Which excitation classes a density-matrix bound needs: phosphinosilylene (H₂PSiH), (6e, 6o)

The model geometry is C1, with these bond lengths in Å: Si–P 2.20; Si–H1 1.53; P–H2 1.41; P–H3 1.41. Angles: H2–P–Si 108°, H3–P–Si 112°, H1–Si–P 89°. Dihedrals: H2–P–Si–H1 151°, H3–P–Si–H1 41°. H is the Coulomb Hamiltonian of 6 electrons in the 6 natural orbitals of a singlet CASSCF/cc-pVDZ solution, with 13 inner orbitals kept full. This finite model is defined by its integrals in double precision, and its lower bounds say nothing about the continuum.

Orbitals (main atomic weights):
1: σ(Si–P); P 3p 53%, Si 3p 26%
2: σ(P–H2); H2 1s 47%, P 3p 45%
3: on Si; Si 3s 56%, Si 3p 41%
4: Si 3p
5: σ*(P–H2); H2 1s 46%, P 3p 34%
6: σ*(Si–P); Si 3p 48%, P 3p 27%, non-valence 11%

The determinant Φ with occupations |222000⟩ lies at −631.3577 hartree. E is H's lowest singlet eigenvalue, in millihartree (mEh) from there, and −E will be called the correlation energy. If operators are sorted by whether each index is filled or empty in Φ, which classes tighten the lower bound?

Energy bounds are rounded outwards (lower ones down, upper ones up). The gaps and percentages that follow come from the printed numbers.

⟨H⟩ is linear in the one- and two-electron density matrices (the moments), so its minimum under conditions that every state obeys is a lower bound, here certified in interval arithmetic. The minimizing moments are called the optimum. With annihilators a, occupations n = a†a and their total N, ⟨B†B⟩ ≥ 0 for any linear combination B of monomials aa (D), a†a† (Q) or a†a (G). For aaa (T1) or a†aa (T2), the three-electron terms cancel in ⟨B†B + BB†⟩ ≥ 0. The moments are spin-invariant, and obey the sum rules ⟨X(N − 6)⟩ = ⟨XS_z⟩ = 0 for X = 1 or a†a.

Full CI (175 singlet functions) gives a state Ψ with the leading weights |222000⟩ 0.947, |220200⟩ 0.032, |202020⟩ 0.0087, |022002⟩ 0.0042, |220002⟩ 0.0024, |202011⟩ 0.00066 and occupations 1.986, 1.978, 1.928, 0.067, 0.022, 0.019. Ψ proves E ≤ −43.6875 and is numerically exact, so a lower bound's gap to that is its own slack. DQG gives E ≥ −47.13 in 0.1 s, a gap of 3.4425 mEh, or 7.9% of the correlation energy.

Write o for an annihilator on the filled orbitals 1, 2 and 3, and v for one on the empty 4, 5 and 6. The column Φ has ⟨B†B⟩, or ⟨B†B + BB†⟩, in Φ for a monomial B on distinct spin orbitals. Moments are uncertified. Barring one class of monomials from the B of DQG gives:
class | monomials | Φ | E ≥ without it | factor on the gap
oo (D) | C(6,2) = 15 | 1 | −48.84 | ×1.50
ov (D) | 6×6 = 36 | 0 | −47.36 | ×1.07
vv (D) | C(6,2) = 15 | 0 | −48.96 | ×1.53
o†o† (Q) | C(6,2) = 15 | 0 | −49.13 | ×1.58
o†v† (Q) | 6×6 = 36 | 0 | −47.77 | ×1.19
v†v† (Q) | C(6,2) = 15 | 1 | −49.12 | ×1.58
o†o (G) | 6×6 = 36 | 0 | −69.0 | ×7.35
o†v (G) | 6×6 = 36 | 0 | −81.6 | ×11.0
v†o (G) | 6×6 = 36 | 1 | −73.4 | ×8.63
v†v (G) | 6×6 = 36 | 0 | −68.1 | ×7.09

Without vv, the optimum violates D, for example on orbitals 3 [on Si], 4 [Si 3p] and 6 [σ*(Si–P)]. Take B₁ = a₃↓a₃↑, B₂ = a₄↓a₄↑ and B₃ = a₆↓a₆↑.
rounded mean of | Ψ | optimum
B₁†B₁ = n₃↑n₃↓ | 0.963 | 0.959
B₂†B₂ = n₄↑n₄↓ | 0.033 | 0.039
B₃†B₃ = n₆↑n₆↓ | 0.008 | 0.008
B₁†B₂ = a†₃↑a†₃↓a₄↓a₄↑ | −0.177 | −0.180
B₁†B₃ = a†₃↑a†₃↓a₆↓a₆↑ | −0.048 | −0.076
B₂†B₃ = a†₄↑a†₄↓a₆↓a₆↑ | 0.009 | −0.008
For B = B₁ + 3B₂ + 3B₃, the last column gives ⟨B†B⟩ = 0.959 + 9×0.039 + 9×0.008 − 6×0.180 − 6×0.076 − 18×0.008 = −0.298, against 0.144 in Ψ.

Without o†o†, the optimum violates Q, for example on orbitals 3 [on Si], 4 [Si 3p] and 6 [σ*(Si–P)]. Take B₁ = a†₆↑a†₆↓, B₂ = a†₄↑a†₄↓ and B₃ = a†₃↑a†₃↓.
rounded mean of | Ψ | optimum
B₁†B₁ = (1−n₆↑)(1−n₆↓) = 1 − n₆↑ − n₆↓ + n₆↑n₆↓ | 0.9890 | 0.9848
B₂†B₂ = (1−n₄↑)(1−n₄↓) = 1 − n₄↑ − n₄↓ + n₄↑n₄↓ | 0.9658 | 0.9646
B₃†B₃ = (1−n₃↑)(1−n₃↓) = 1 − n₃↑ − n₃↓ + n₃↑n₃↓ | 0.0353 | 0.0345
B₁†B₂ = a₆↓a₆↑a†₄↑a†₄↓ = a†₄↑a†₄↓a₆↓a₆↑ | 0.0087 | 0.0156
B₁†B₃ = a₆↓a₆↑a†₃↑a†₃↓ = a†₃↑a†₃↓a₆↓a₆↑ | −0.0478 | −0.0756
B₂†B₃ = a₄↓a₄↑a†₃↑a†₃↓ = a†₃↑a†₃↓a₄↓a₄↑ | −0.1775 | −0.1782
For B = B₁ + 2B₂ + 10B₃, the last column gives ⟨B†B⟩ = 0.9848 + 4×0.9646 + 100×0.0345 + 4×0.0156 − 20×0.0756 − 40×0.1782 = −0.2844, against 0.3610 in Ψ.

Without o†v, the optimum violates G, for example on orbitals 2 [σ(P–H2)], 3 [on Si], 4 [Si 3p] and 5 [σ*(P–H2)]. Take B₁ = a†₄↓a₃↓, B₂ = a†₃↑a₄↑ and B₃ = a†₂↑a₅↑.
rounded mean of | Ψ | optimum
B₁†B₁ = n₃↓(1−n₄↓) = n₃↓ − n₃↓n₄↓ | 0.963 | 0.946
B₂†B₂ = (1−n₃↑)n₄↑ = n₄↑ − n₃↑n₄↑ | 0.033 | 0.048
B₃†B₃ = (1−n₂↑)n₅↑ = n₅↑ − n₂↑n₅↑ | 0.010 | 0.035
B₁†B₂ = a†₃↓a₄↓a†₃↑a₄↑ = a†₃↑a†₃↓a₄↓a₄↑ | −0.177 | −0.194
B₁†B₃ = a†₃↓a₄↓a†₂↑a₅↑ = −a†₂↑a†₃↓a₅↑a₄↓ | 0.002 | 0.145
B₂†B₃ = a†₄↑a₃↑a†₂↑a₅↑ = −a†₂↑a†₄↑a₅↑a₃↑ | −0.001 | 0.002
For B = B₁ + 3B₂ − 3B₃, the last column gives ⟨B†B⟩ = 0.946 + 9×0.048 + 9×0.035 − 6×0.194 − 6×0.145 − 18×0.002 = −0.377, against 0.294 in Ψ.

Now add one three-index class to DQG. An eigenvalue is the least value of a condition's mean square over B with coefficients of norm 1, here at the DQG optimum (– if above −10⁻⁵).
class | monomials | Φ | eigenvalue | E ≥ | gap closed
ooo (T1) | C(6,3) = 20 | 1 | – | −47.13 | 0%
oov (T1) | C(6,2)×6 = 90 | 0 | −0.0025 | −46.17 | 28%
ovv (T1) | 6×C(6,2) = 90 | 0 | −0.0032 | −45.79 | 39%
vvv (T1) | C(6,3) = 20 | 1 | – | −47.13 | 0%
o†oo (T2) | 6×C(6,2) = 90 | 0 | −0.00048 | −47.11 | 0.6%
o†ov (T2) | 6×6×6 = 216 | 0 | −0.0025 | −46.40 | 21%
o†vv (T2) | 6×C(6,2) = 90 | 1 | – | −47.13 | 0%
v†oo (T2) | 6×C(6,2) = 90 | 1 | – | −47.13 | 0%
v†ov (T2) | 6×6×6 = 216 | 0 | −0.0033 | −45.682 | 42%
v†vv (T2) | 6×C(6,2) = 90 | 0 | −0.0011 | −47.08 | 1.5%

Within v†ov, the DQG optimum violates T2, for example on orbitals 1 [σ(Si–P)], 4 [Si 3p] and 6 [σ*(Si–P)]. Take B₁ = a†₆↓a₄↑a₁↑ and B₂ = a†₄↓a₆↑a₁↑ (braces are anticommutators).
rounded mean of | Ψ | DQG
{B₁†, B₁} = n₁↑n₄↑(1−n₆↓) + (1−n₁↑)(1−n₄↑)n₆↓ = n₆↓ + n₁↑n₄↑ − n₁↑n₆↓ − n₄↑n₆↓ | 0.0381 | 0.0373
{B₂†, B₂} = n₁↑(1−n₄↓)n₆↑ + (1−n₁↑)n₄↓(1−n₆↑) | 0.0040 | 0.0019
{B₁†, B₂} = −[n₁↑ + (1−n₁↑)]a†₄↑a†₄↓a₆↓a₆↑ = −a†₄↑a†₄↓a₆↓a₆↑ | −0.0087 | −0.0116
In the last column the cross term's size exceeds the Cauchy–Schwarz limit √(0.0373×0.0019) = 0.0084. For B = B₁ + 3B₂, ⟨B†B + BB†⟩ = 0.0373 + 9×0.0019 − 6×0.0116 = −0.0152, against 0.0219 in Ψ. Alone, this 2×2 block gives E ≥ −47.09, closing 1.2% of the gap.

Two classes in the same B also bring their cross terms. The best six of the 21 pairs within T1 or T2:
pair | their separate shares | E ≥ | gap closed
oov with vvv | 28% and 0% | −44.785 | 68%
ooo with ovv | 0% and 39% | −44.944 | 64%
o†vv with v†ov | 0% and 42% | −44.952 | 63%
oov with ovv | 28% and 39% | −45.060 | 60%
o†ov with v†oo | 21% and 0% | −45.101 | 59%
o†ov with v†ov | 21% and 42% | −45.132 | 58%

Across oov and vvv, the DQG optimum violates T1, for example on orbitals 3 [on Si], 4 [Si 3p] and 6 [σ*(Si–P)]. Take B₁ = a₆↓a₆↑a₄↑ and B₂ = a₄↑a₃↓a₃↑.
rounded mean of | Ψ | DQG
{B₁†, B₁} = n₄↑n₆↑n₆↓ + (1−n₄↑)(1−n₆↑)(1−n₆↓) = 1 − n₄↑ − n₆↑ − n₆↓ + n₄↑n₆↑ + n₄↑n₆↓ + n₆↑n₆↓ | 0.9562 | 0.9585
{B₂†, B₂} = n₃↑n₃↓n₄↑ + (1−n₃↑)(1−n₃↓)(1−n₄↑) | 0.0029 | 0.0024
{B₁†, B₂} = [n₄↑ + (1−n₄↑)]a†₆↑a†₆↓a₃↓a₃↑ = a†₆↑a†₆↓a₃↓a₃↑ | −0.0478 | −0.0603
In the last column the cross term's size exceeds the Cauchy–Schwarz limit √(0.9585×0.0024) = 0.0480. For B = B₁ + 12B₂, ⟨B†B + BB†⟩ = 0.9585 + 144×0.0024 − 24×0.0603 = −0.1431, against 0.2266 in Ψ. Alone, this 2×2 block gives E ≥ −47.02, closing 3.2% of the gap.

Across ooo and ovv, the DQG optimum violates T1, for example on orbitals 1 [σ(Si–P)], 3 [on Si] and 6 [σ*(Si–P)]. Take B₁ = a₃↓a₃↑a₁↑ and B₂ = a₆↓a₆↑a₁↑.
rounded mean of | Ψ | DQG
{B₁†, B₁} = n₁↑n₃↑n₃↓ + (1−n₁↑)(1−n₃↑)(1−n₃↓) = 1 − n₁↑ − n₃↑ − n₃↓ + n₁↑n₃↑ + n₁↑n₃↓ + n₃↑n₃↓ | 0.9570 | 0.9599
{B₂†, B₂} = n₁↑n₆↑n₆↓ + (1−n₁↑)(1−n₆↑)(1−n₆↓) | 0.0039 | 0.0033
{B₁†, B₂} = [n₁↑ + (1−n₁↑)]a†₃↑a†₃↓a₆↓a₆↑ = a†₃↑a†₃↓a₆↓a₆↑ | −0.0478 | −0.0603
In the last column the cross term's size exceeds the Cauchy–Schwarz limit √(0.9599×0.0033) = 0.0563. For B = B₁ + 13B₂, ⟨B†B + BB†⟩ = 0.9599 + 169×0.0033 − 26×0.0603 = −0.0502, against 0.3733 in Ψ. Alone, this 2×2 block gains next to nothing.

From the best pair, classes are added according to the eigenvalue that they expose at the last optimum.
added | eigenvalue | spin-adapted operators | E ≥ | gap over −E | DQG gap closed | seconds
oov, vvv | −0.0048 | 45 | −44.785 | 2.5% | 68% | 0.2
ovv | −0.0021 | 81 | −44.157 | 1.1% | 86% | 0.2
ooo | −0.00034 | 90 | −43.988 | 0.69% | 91% | 0.2
o†vv, v†ov | −0.00024 | 207 | −43.965 | 0.64% | 92% | 0.4
o†oo | −0.00090 | 243 | −43.898 | 0.48% | 94% | 0.5
o†ov | −0.00023 | 324 | −43.8219 | 0.31% | 96% | 1
v†vv | −0.00007 | 360 | −43.7559 | 0.16% | 98% | 1.4
v†oo | −0.00005 | 396 | −43.7066 | 0.044% | 99.4% | 1.6

With 11% of the operators, oov and vvv bring 68% of what all of T1 and T2 bring.